Lower bounds from smaller clusters, for charges (−2, −2, +3, +2) of masses (10, 5, 1.5, 1) in a plane

Four point charges move in a continuous plane, with H = Σ pᵢ²/2mᵢ + Σᵢ<ⱼ qᵢqⱼ/rᵢⱼ and ħ = 1. Particles 1 to 4 have charges −2, −2, +3, +2 and masses 10, 5, 1.5, 1. E is the bottom of the spectrum, at zero total momentum. Labels such as 13 name groups of particles. Bound E by splitting H.

Bounds are rounded outwards (lower ones down, upper ones up), with each ν in the sums over pairs rounded down. Gaps, and percentages of them, come from the printed numbers.

If H is split into pieces, E is at least the sum of their ground energies. An attraction −g/r with kinetic energy νk²/2, where the momentum k is conjugate to the separation, has the ground energy −2g²/ν. An isolated pair has ν = 1/mᵢ + 1/mⱼ:
attracting pairs | g | ν | energy alone
13 | 6 | 23/30 | −93.91
14 | 4 | 1.1 | −29.09
23 | 6 | 13/15 | −83.08
24 | 4 | 1.2 | −80/3

Drop the repulsions (12, 34) and divide each particle's kinetic energy equally among its attractions. Rounded down, the pairs get ν₁₃ = 0.3833; ν₁₄ = 0.55; ν₂₃ = 13/30; ν₂₄ = 0.6, so E ≥ −2[36/0.3833 + 16/0.55 + 36/(13/30) + 16/0.6] ≥ −465.52. Better, particle 1 gives all to 13; 2 gives all to 23; 3 gives 0.57 to 13 and 0.43 to 23; 4 gives 0.5 to 14 and 0.5 to 24. Then ν₁₃ = 0.48; ν₁₄ = ν₂₄ = 0.5; ν₂₃ = 0.4866, and E ≥ −2[36/0.48 + 2 × 16/0.5 + 36/0.4866] ≥ −425.97.

At zero total momentum p₁ can be eliminated, and any combination Σcₙpₙ with cⱼ − cᵢ = 1 (and c₁ = 0) is conjugate to the separation of i and j. A semidefinite program picks
k₁₃ = 0.408p₂ + p₃ + 0.224p₄, ν₁₃ = 0.593
k₁₄ = 0.159p₂ + 0.086p₃ + p₄, ν₁₄ = 0.638
k₂₃ = −0.494p₂ + 0.506p₃ − 0.163p₄, ν₂₃ = 0.641
k₂₄ = −0.207p₂ − 0.067p₃ + 0.793p₄, ν₂₄ = 0.657
To three decimals, Σνk² is 0.299p₂² + 0.765p₃² + 1.098p₄² + 0.199p₂·p₃ + 0.199p₂·p₄ + 0.2p₃·p₄, and twice the kinetic energy is 0.3p₂² + 0.767p₃² + 1.1p₄² + 0.2p₂·p₃ + 0.2p₂·p₄ + 0.2p₃·p₄. Unrounded, the latter minus the former is positive semidefinite. So E ≥ −2[36/0.593 + 16/0.638 + 36/0.641 + 16/0.657] ≥ −332.61.

A triple can also keep part of a repulsion. Each takes a positive part of the kinetic form, which fixes its three ν (rounded here, with their shares of the isolated values; the rest of each is spent in triples that lack that pair). Its energy is at least inf (hφ)/φ for its Hamiltonian h and any φ > 0 (Barta). Here log φ is a polynomial of 255 terms in compactified distances, and Bernstein expansions verify the infimum. With optimized shares:
134: potential −2.1/r₁₃ − 3.68/r₁₄ + 3.18/r₃₄, with ν₁₃ = 0.2315 (30%), ν₁₄ = 0.6330 (58%), ν₃₄ = 0.4554 (27%). Its pair 14 alone would have −42.79, and the triple is above −43.359.
234: potential −1.8/r₂₃ − 3.68/r₂₄ + 2.82/r₃₄, with ν₂₃ = 0.2149 (25%), ν₂₄ = 0.7222 (60%), ν₃₄ = 0.3468 (21%). Its pair 24 alone would have −37.50, and the triple is above −38.099.
123: potential −3.9/r₁₃ − 4.2/r₂₃ + 3.92/r₁₂, with ν₁₃ = 0.5151 (67%), ν₂₃ = 0.6035 (70%), ν₁₂ = 0.0709 (24%). Its pair 13 alone would have −59.06, and the triple is above −75.039.
124: potential −0.32/r₁₄ − 0.32/r₂₄ + 0.08/r₁₂, with ν₁₄ = 0.1166 (11%), ν₂₄ = 0.1184 (9.9%), ν₁₂ = 0.0010 (0.33%). Its pair 14 alone would have −1.756, and the triple is above −4.284.
So E ≥ −43.359 − 38.099 − 75.039 − 4.284 ≥ −160.79.

From above, 200 correlated Gaussians give E ≤ −140.56, in ball arithmetic. Relative to that energy:
pieces | E ≥ | gap | seconds
pairs, equal shares | −465.52 | 231% | –
pairs, tuned shares | −425.97 | 203% | –
pairs, mixed momenta | −332.61 | 137% | 0.05
triples | −160.79 | 14% | 330
Thus −160.79 ≤ E ≤ −140.56, from the row for triples. Triples close 89% of the gap that pairs leave.

The rest is uncertified. The triples' own trial energies add up to −158.67, so up to about 10% of their gap comes from bounding them, and the rest from the splitting. With the repulsions dropped, the best triples would give about −314. In the Gaussian state the repulsion is 55.6 (12) and 46.7 (34), or 53% of the pairs' gap of 192.05. Each triple's mean in that state exceeds its bound. The last column is the loss, relative to |E|, of the best splitting without that triple and its copies.
triple | mean | excess, over all copies | loss without it
134 | −36.311 | 7.048 | 14%
234 | −31.066 | 7.033 | 14%
123 | −69.930 | 5.109 | 51%
124 | −3.253 | 1.031 | under 0.5%

The relaxations' optimal ⟨1/r⟩, beside the Gaussian state's:
pairs | coupling | pairs' optimum | triples' optimum | Gaussians
12 | +4 | dropped | 11 | 13.9
13 | −6 | 40.5 | 26 | 27.6
14 | −4 | 25.1 | 14 | 9.98
23 | −6 | 37.4 | 22 | 22.9
24 | −4 | 24.4 | 14 | 10.2
34 | +6 | dropped | 6.4 | 7.78